Barta's bound for the Heisenberg model on a ring of 16 with third-neighbour bonds

For 16 spins 1/2, H = Σ Sᵢ·Sⱼ over 32 bonds: the path 1–2–…–16, 1–4, 1–14, 1–16, 2–5, 2–15, 3–6, 3–16, 4–7, 5–8, 6–9, 7–10, 8–11, 9–12, 10–13, 11–14, 12–15, 13–16. Bound the lowest energy E with total Sᶻ = 0, and the step from E to the lowest energy with Sᶻ = 1.

Bounds are rounded outwards (lower ones down, upper ones up) unless marked “about”. Errors and the step's range come from the printed bounds.

Rotating the sublattice {1,3,5,7,9,11,13,15} by π about z (Marshall) makes every exchange element −1/2, so E ≥ min Hψ/ψ for any ψ > 0 on the 12,870 configurations with 8 spins down. By Lieb–Mattis the ground state has spin (8 − 8)/2 = 0, so E is its energy. If a counts antiparallel bonds, ψ = 1 has Hψ/ψ = 8 − a. As a is at most 32 and averages 32×2×8×8/(16×15) = 256/15, −24 ≤ E ≤ −9.066.

Take ψ = tᵃ with t = 1.24. Exchanging an antiparallel bond's spins adds −½t^(the change in a) to the diagonal energy. The worst configuration at each a:
a | configurations | down spins of the worst | Hψ/ψ
32 | 2 | {1,3,5,7,9,11,13,15} | −8 − ½(32t⁻⁶) ≥ −12.402
26 | 64 | {1,2,4,6,8,10,12,14} | −5 − ½(t⁶ + 5t⁻² + 8t⁻⁴ + 12t⁻⁶) ≥ −11.786
24 | 176 | {1,2,4,6,8,10,12,13} | −4 − ½(4t² + 2 + 4t⁻² + 8t⁻⁴ + 6t⁻⁶) ≥ −11.894
22 | 544 | {1,2,3,6,8,10,12,13} | −3 − ½(3t² + 6 + 6t⁻² + 6t⁻⁴ + t⁻⁶) ≥ −11.664
20 | 1856 | {1,2,3,7,8,9,12,13} | −2 − ½(6t² + 4 + 10t⁻²) ≥ −11.865
18 | 3616 | {1,2,3,6,7,10,11,12} | −1 − ½(8t² + 8 + 2t⁻²) ≥ −11.801
16 | 4196 | {1,2,3,4,9,10,11,12} | −½(16t²) ≥ −12.301
14 | 1824 | {1,2,4,5,8,9,11,12} | 1 − ½(4t⁴ + 10t²) ≥ −11.417
12 | 480 | {1,2,4,5,7,8,11,14} | 2 − ½(2t⁶ + 4t⁴ + 6t²) ≥ −10.977
10 | 96 | {1…6,8,9} | 3 − ½(t⁶ + 5t⁴ + 3t² + 1) ≥ −7.535
8 | 16 | {1…8} | 4 − ½(2t⁶ + 4t⁴ + 2t²) ≥ −5.902
So E ≥ −12.402. Raising t worsens the row a = 16, and lowering it a = 32. Numerically, those values of a hold 5.0% and 16% of the true state's weight.

For comparison, H is the sum of the stars of 4 bonds around {1,3,5,7,9,11,13,15}, with the minima −(4 + 2)/4, so E ≥ −8×1.5 = −12.

The eigenvector certifies −11.27580 ≤ E ≤ −11.27579. Barta's and Rayleigh's bounds, each optimized, with parameters counted after symmetry and errors relative to that upper end:
  tᵃ (1 parameter): −12.350 (9.5%) and −11.064 (1.9%)
  a factor per bond (2 parameters): −12.350 (9.5%) and −11.065 (1.9%)
  + pairs at distance 2 (5 parameters): −12.350 (9.5%) and −11.149 (1.1%)
  + all pairs (7 parameters, 0.1 s): −11.765 (4.3%) and −11.181 (0.84%)
Rayleigh's best t is about 1.304, and at its unrounded value Barta's bound is about −13.8.

With 7 spins down, such functions give [−11.237, −10.669]. So by them alone the singlet–triplet gap lies between −11.237 + 11.181 = −0.056 and −10.669 + 11.765 = 1.096, which doesn't even show its sign. That sector's eigenvector certifies [−10.70409, −10.70408], and the two eigenvectors narrow the difference to [0.5717, 0.57172].